Magnetization steps of spins 1 on a triangulated polyhedron with 12 vertices

All 12 sites have spin s = 1. H = Σ J Sᵢ·Sⱼ over 30 bonds:
J = 1 on the path 1–2–…–12, 1–3, 1–5, 1–6, 2–4, 2–5, 3–6, 3–12, 4–7, 4–8, 4–12, 5–7, 6–11, 6–12, 7–9, 7–11, 8–10, 8–12, 9–11, 10–12
Bound the lowest energy E(S) of each total spin. With M the total Sᶻ, which M are provably the ground state's in H − hM?

Bounds on E(S) are rounded outwards (lower ones down, upper ones up), and the largest ε is rounded up. Gaps, steps and percentages come from the printed numbers.

The polarized state has E(12) = 30×1 = 30. A magnon Σ uᵢS⁻ᵢ lowers this by ε if εuᵢ = Σⱼ J sⱼ(uᵢ − uⱼ). Here Σⱼ J sⱼ is 4 on {1,2,9,10}, 5 on {3,5,8,11} and 6 on {4,6,7,12}, which leads to ε(ε − 4)²(ε − 5)²(ε − 7)²(ε² − 12ε + 33)(ε³ − 16ε² + 73ε − 76) = 0. The largest ε is the top root of ε³ − 16ε² + 73ε − 76, just under 8.3384. With each spin split into 2s spins 1/2, magnons are bosons whose hard cores and SᶻSᶻ repulsion (J > 0) only raise the energy, so E(12 − k) ≥ 30 − 8.3384k, and ε is the saturation field.

For S = 4, split H − 3M into solvable pieces and their symmetry images, whose minima add up to a lower bound. S(A) sums the spins on the sites A. M′ is a piece's own M:
  0.25 S(1,2,3)² − M′ is least at spin 1: 0.25×2 − 1×1 = −0.5; likewise S(1,2,5)², S(8,9,10)² and S(9,10,11)²
  0.25 S(1,3,6)² − 0.5M′ is least at spin 0: 0.25×0 − 0.5×0 = 0 [8 images]
  0.25 S(3,4,12)² − 0.5M′ is least at spin 0: 0.25×0 − 0.5×0 = 0 [8 images]
Bonds in several pieces get their full J: 2×0.5 = 1 on 1–2, 1–3, 1–6, 3–4, 3–12, 4–7 (and bonds equivalent by symmetry). The pieces' fields total 2×1 + 2×0.5 = 3 on 1, 2, 9, 10; 1 + 4×0.5 = 3 on 3, 5, 8, 11; 6×0.5 = 3 on 4, 6, 7, 12. Subtract the squares' s(s+1) terms, 30. The sum is −4×0.5 − 30 = −32, so at M = S, E(S) ≥ −32 + 3S.

A moment bound minimizes ⟨H⟩ requiring only ⟨O†O⟩ ≥ 0 for spin polynomials O of a given degree, and that S² acts as S(S+1) in the moments used. From degree 2 it also uses two facts about a sector's lowest state: ⟨[H, Sᵢ·Sⱼ×Sₖ]⟩ = 0, and ⟨[O, [H, O]]⟩ ≥ 0 for O = Σ c Sᵢ·Sⱼ. At S = 4 the sizes are 15 (<0.1 s) and 360 (0.5 s) moments. Certified bounds on E(S), with the pieces retuned for each S:
S | multiplets | magnons ≥ | pieces ≥ | degree 1 ≥ | degree 2 ≥ | trial ≤
11 | 11 | 21.661 | 21.000 | 10.177 | 21.561 | 21.662
10 | 66 | 13.323 | 12.136 | 3.538 | 14.125 | 14.328
9 | 274 | 4.984 | 5.045 | −2.497 | 7.648 | 7.989
8 | 869 | −3.354 | −1.900 | −7.929 | 1.999 | 2.486
7 | 2211 | −11.692 | −7.000 | −12.758 | −2.983 | −2.455
6 | 4642 | −20.031 | −12.000 | −16.983 | −7.349 | −6.894
5 | 8162 | −28.369 | −16.000 | −20.595 | −11.096 | −10.750
4 | 12,078 | −36.708 | −20.000 | −23.276 | −14.207 | −14.004
3 | 14,938 | −45.046 | −23.000 | −24.993 | −16.587 | −16.187
2 | 15,026 | −53.384 | −26.000 | −26.138 | −18.222 | −17.464
1 | 11,298 | −61.723 | −28.000 | −26.769 | −19.239 | −18.331
0 | 4213 | −70.061 | −30.000 | −26.753 | −19.669 | −18.739

Relative to the spectrum's width, about 30 + 18.739 = 48.739, the worst gaps to the trial energies are 105% for magnons (at S = 0), 23% for pieces (at S = 0), 24% for degree 1 (at S = 11) and 1.9% for degree 2 (at S = 0).

M = S is lowest wherever its trial energy − hS is below the lower bound − hS′ of every other spin S′. That proves these steps below saturation:
  M = 4 between h = −14.004 + 16.587 = 2.583 and −11.096 + 14.004 = 2.908
  M = 9 between h = 7.989 − 1.999 = 5.99 and 14.125 − 7.989 = 6.136
  M = 10 between h = 14.328 − 7.648 = 6.68 and 21.661 − 14.328 = 7.333
  M = 11 between h = 21.662 − 14.125 = 7.537 and 30 − 21.662 = 8.338
The widest of these, at 11/12 of the full M, spans 9.6% of the saturation field. The table leaves M = 0, 1, 2, 3, 5, 6, 7 and 8 undecided.